Delsarte–Yudin bounds for 49 particles on a circle with the soft-core repulsion 1/(1 + (r/0.6)⁶)

N = 49 classical particles lie on the unit circle in ℝ², and r is the chord between two. The energy E sums 1/(1 + (r/0.6)⁶) over all 1176 pairs, and E₀ is its minimum. Particles may coincide.

Bounds are rounded outwards (lower ones down, upper ones up). Gaps and the slack on the trial come from the printed bounds.

Write 1/(1 + (r/0.6)⁶) as f(t), with t = x·y = 1 − r²/2. For a pair at the angle θ put P_k(t) = cos kθ. By the addition theorem, each structure factor S_k = 1 + (2/49) Σ_pairs P_k(t) is a sum of squares. For h = Σ c_k P_k,
E = 1200.5 c₀ − 24.5 h(1) + Σ_pairs (f − h) + 24.5 Σ_(k≥1) c_k S_k,
so E₀ ≥ 1200.5 c₀ − 24.5 h(1) if h ≤ f and c₁, c₂, … ≥ 0. Numerically f = 0.205 + 0.371 P₁ + 0.279 P₂ + 0.170 P₃ + 0.0749 P₄ + 0.00829 P₅ − 0.0273 P₆ − 0.0378 P₇ − 0.0328 P₈ + … The negative P₆ term rules out h = f.

Linear programs find h, and interval arithmetic proves h ≤ f. The dual optimum (uncertified) gives a particle w partners at each contact point t, and its first negative S_k shows the least degree worth trying next.
degree | t (w) with w ≥ 0.01 | f(t) | lower bound | next S_k ≤ −0.002 (k ≤ 49) | seconds
1 | −0.021 (48) | 0.005 | 6 | S₂ = −47 | 0.04
2 | −1 (16.2), 0.479 (31.8) | 0.001, 0.04 | 31 | S₃ = −47 | 0.04
3 | −0.71 (24.3), 0.689 (23.7) | 0.001, 0.162 | 94.5 | S₄ = −47 | 0.05
4 | −1 (9.5), −0.351 (18.7), 0.711 (16.4), 1 (3.4) | 0.001, 0.002, 0.195, 1 | 162.9 | S₅ = −35 | 0.04
5 | −0.888 (14.9), −0.149 (14.4), 0.678 (13.4), 1 (5.3) | 0.001, 0.004, 0.149, 1 | 180.09 | S₆ = −14 | 0.03
7 | −1 (4.6), −0.8 (11.4), −0.138 (12.9), 0.651 (13.4), 1 (5.7) | 0.001, 0.001, 0.004, 0.121, 1 | 181.710 | S₉ = −19 | 0.04
9 | −0.947 (9.2), −0.712 (7.2), −0.129 (12.5), 0.65 (13.4), 1 (5.8) | 0.001, 0.001, 0.004, 0.12, 1 | 181.789 | S₁₀ = −15 | 0.05
12 | −1 (1.6), …, −0.188 (12.3), 0.188 (1.1), 0.645 (13.3), 1 (5.8) | 0.001, …, 0.003, 0.011, 0.115, 1 | 182.031 | S₁₃ = −9.4 | 0.05
49 | −0.999 (0.23), …, 0.46 (0.11), 0.516 (0.6), 0.641 (13), 1 (5.9) | 0.001, …, 0.036, 0.049, 0.112, 1 | 182.1446 | – | 0.3

The best of 300 descents puts the particles on 7 sites, to within r = 0.02: 7 sites holding 7. Pairs of sites lie at t = −0.901 (×7), −0.223 (×7), 0.623 (×7). Its S_k start 0, 0, 0, 0, 0, 0, 49, 0. Its verified energy gives 182.1446 ≤ E₀ ≤ 182.1690. Random positions average 241.15, so the correlation energy (the amount that the upper bound saves) is 58.98. Relative to the correlation energy, the gap is 299% at degree 1, 256% at 2, 149% at 3, 33% at 4, 3.5% at 5, 0.78% at 7, 0.64% at 9, 0.23% at 12 and 0.041% at 49.

A short certificate is exactly
h = 0.17179 + 0.3132 P₁ + 0.2412 P₂ + 0.1556 P₃ + 0.0808 P₄ + 0.0307 P₅ + 0.0065 P₆ + 0.0002 P₉,
with h ≤ f proved on 22 subintervals. It has h(1) = 0.99999 against f(1) = 1, so E₀ ≥ 181.734. Its slack on the trial is 0.435. From unrounded values, the S_k supply under 0.1% of that. The table shares out the rest, assigning the trial's pairs to the nearest local minimum of f − h.
t | P₁, P₂, P₃, P₄, P₅, P₆, P₉ | f | h | pairs | share of slack
−0.942 | −0.942, 0.775, −0.518, 0.2, 0.14, −0.464, 0.998 | 0.00080 | 0.00076 | 343 | 4.0%
−0.754 | −0.754, 0.137, 0.547, −0.962, 0.904, −0.401, −0.986 | 0.00108 | 0.00104 | 0 | 0%
−0.126 | −0.126, −0.968, 0.37, 0.875, −0.591, −0.726, −0.907 | 0.00407 | 0.00403 | 343 | 23.1%
0.65 | 0.65, −0.155, −0.852, −0.952, −0.386, 0.45, 0.085 | 0.11974 | 0.11966 | 343 | 72.6%
1 | 1, 1, 1, 1, 1, 1, 1 | 1.00000 | 0.99999 | 147 | 0.3%

The same h gives E₀ ≥ 0.085895N² − 0.499995N for every N.
N | lower | trial's sites × occupancy | upper
47 | 166.242 | 5×7 + 2×6 | 167.220
48 | 173.902 | 6×7 + 1×6 | 174.666
49 | 181.734 | 7×7 | 182.1690
50 | 189.737 | 1×8 + 6×7 | 190.547
51 | 197.91 | 2×8 + 5×7 | 198.98

Must particles come close? If all pairs have r ≥ r₀, h ≤ f is only needed there, and degree 49 gives E ≥ 182.357 for r₀ = 0.02. That exceeds the upper bound, so every ground state has a pair with r < 0.02.